The transverse-field Ising model on an 8-site fragment of the triangular lattice, at Γ = 1.5

With Pauli matrices on 8 sites, H = C − Γ Σ Xᵢ and C = Σ J ZᵢZⱼ over 9 bonds:
J = 1 on 1–2, 2–3, 3–4, 3–5, 3–6, 4–6, 5–6, 6–7, 7–8
Bound the lowest energy E₀.

Bounds are rounded outwards (lower ones down, upper ones up), and the values g(b) are rounded down before they are summed. Errors come from the printed bounds.

C is least, −7, in 2 configurations, such as {2,4,5,7} down, which frustrates 3–6. So −7 − 8×1.5 = −19 ≤ E₀ ≤ −12, the energy with every X = 1. Give each site half of its bonds' energy, of size at most ½Σ|J|. Xᵢ anticommutes with that, so E₀ ≥ −2×√(1.5² + 0.5²) − 4×√(1.5² + 1²) − 2×√(1.5² + 2²) ≥ −15.374.

No off-diagonal element is positive, so E₀ ≥ min Hψ/ψ over configurations, for any ψ > 0 (Barta). Take ψ = r^(C/2) with r = 0.76. If flipping site i raises C by 2bᵢ, then Hψ/ψ = Σ g(bᵢ) with g(b) = −b/2 − 1.5×0.76ᵇ, which is at least −2.501 at b = 4, −1.867 at 2, −1.64 at 1, −1.5 at 0, −1.474 at −1, −1.597 at −2, −2.497 at −4. The worst configuration at each value of C:
C | configurations | down spins of the worst | Hψ/ψ
−7 | 2 | {2,4,5,7} | 6g(2) + 2g(1) ≥ −14.482
−5 | 16 | {1,3,7} | g(4) + 2g(2) + 2g(1) + 3g(0) ≥ −14.015
−3 | 48 | {2,3,4,5,7} | g(4) + g(2) + 2g(1) + 3g(0) + g(−2) ≥ −13.745
−1 | 72 | {1,3} | g(4) + g(2) + g(1) + 2g(0) + g(−1) + 2g(−2) ≥ −13.676
1 | 60 | {2,7} | 2g(2) + 2g(1) + 4g(−2) ≥ −13.402
3 | 32 | {1,7} | g(2) + 2g(1) + g(0) + 3g(−2) + g(−4) ≥ −13.935
5 | 16 | {2…7} | 2g(1) + 2g(0) + 2g(−2) + 2g(−4) ≥ −14.468
7 | 8 | {1} | g(1) + g(0) + g(−1) + 3g(−2) + 2g(−4) ≥ −14.399
9 | 2 | {} | 2g(−1) + 4g(−2) + 2g(−4) ≥ −14.33
So Barta's bound is E₀ ≥ −14.482.

The eigenvector certifies −13.31014 ≤ E₀ ≤ −13.31013. It has mean X ≈ 0.90, and weight ≈ 0.070 on the 2 minima of C. Optimized Barta and Rayleigh bounds, with sizes counted after symmetry, and errors from that upper end relative to the 1.31013 that it gains below −12:
  log ψ ∝ C (1 parameter): −14.476 (89%) and −13.270 (3.1%)
  a weight per bond (4 parameters): −14.068 (58%) and −13.281 (2.2%)
  + ZᵢZⱼ at distance 2 (8 parameters): −13.475 (13%) and −13.3087 (0.11%)
  + all ZᵢZⱼ (13 parameters): −13.398 (6.7%) and −13.30971 (0.032%)
  + any function of each bᵢ (15 parameters): −13.357 (3.6%) and −13.30999 (0.011%)
Minimizing ⟨H⟩ subject only to ⟨O†O⟩ ≥ 0 needs no enumeration. It gives −13.396 (6.6%; 43 moments) with O spanned by 1 and single Paulis, −13.396 (6.6%; 70 moments) with bond ZZ too and −13.31098 (0.065%; 291 moments, 0.2 s) with all bond strings.

The two simple lower bounds at other fields, each retuned, with wC shared out among the sites and the rest bounded by C's minimum:
Γ | w | anticommutation ≥ | r | Barta ≥ | E₀ ≤
0.25 | 0.25 | −8.35 | 0.48 | −7.59 | −7.15
1 | 1 | −12.37 | 0.693 | −11.27 | −9.92
3 | 1 | −25.95 | 0.858 | −25.40 | −24.68
10 | 1 | −80.63 | 0.9522 | −80.45 | −80.21